Five electrons in a two-dimensional parabolic dot

N = 5 electrons have H = Σ½(pᵢ² + rᵢ²) + ΣV(rᵢⱼ) on ℝ², in oscillator units, with V = 1/r for each of ten pair distances r. The ratio of the oscillator length to the effective Bohr radius is thus 1. E is the ground-state energy.

Bounds are rounded outwards (lower ones down, upper ones up), and the constants in the tangent bound in the safe direction. Gaps come from the printed numbers.

Filling shells gives 2 × 1 + 3 × 2 = 8 for V = 0, of which 7 is internal. Keeping fractions x of the internal kinetic energy and y of the trap leaves 7√(xy).

Tangent: convexity in r² gives 1/r ≥ 3/(2 × 2.2) − r²/(2 × 2.2³). Over 10 pairs that uses 5 × 1/2.2³ ≤ 0.46958 of the trap, so E ≥ 1 + 7√0.53042 + 15/2.2, at least 12.91.

Pairs: give them 0.8 of the kinetic energy and 0.9 of the trap, as 1.6p²/5 + 0.9r²/10 + 1/r each. Its levels are certified to be at least 1.1326 if even and 1.2434 if odd, and the Young diagram [2²,1] allows the most even pairs, (10 − 2)/2 = 4. So E ≥ 1 + 7√(0.2 × 0.1) + 4 × 1.1326 + 6 × 1.2434 ≥ 13.98. Giving them everything, as Hall and Post do, yields 14.00, which is better.

Onsager: centre a countercharge 5 on the centre of mass, ρ = 0, with surface density ∝ √(3.15² − ρ²). In the plane its potential is at least 3.75π(1 − ρ²/19.845)/3.15, and its self-energy is 7.5π/3.15. Spreading each electron on a sphere of radius 3.15/√15 costs at most √15/3.15. As field energy is positive, ΣV + 0.37692 × ½Σρᵢ² ≥ 1 × (11.220 − 6.148) up to rounding, so E ≥ 1 + 7√0.62308 + 5.072, at least 11.59.

From above, average the C(4, 3) determinants of least quanta at internal frequency Ω. By relative quanta q, with 1/r in units of √(πΩ/2):
q | pairs | ⟨1/r⟩ | product
0 | 13/4 | 1 | 3.250
1 | 6 | 1/2 | 3.000
2 | 3/4 | 1/2 | 0.375
The sum is 6.625, so the energy is 1 + 3.5(Ω + 1/Ω) + 8.303√Ω, and Ω = 0.63 gives E ≤ 15.36.

Relative to the shift 15.36 − 8, the gaps are 33% for the tangent, 18% for pairs and 51% for Onsager, so 14.00 ≤ E ≤ 15.36.

For other N:
N | free | tangent point | tangent bound | radius | Onsager | Ω | upper
2 | 2 | 1.65 | 2.65 | 3.2 | 2.16 | 0.62 | 3.11
4 | 6 | 2.1 | 9.05 | 3.1 | 7.96 | 0.66 | 10.64
6 | 10 | 2.25 | 17.19 | 3.15 | 15.73 | 0.6 | 20.67
10 | 22 | 2.65 | 40.75 | 3.55 | 39.84 | 0.58 | 49.59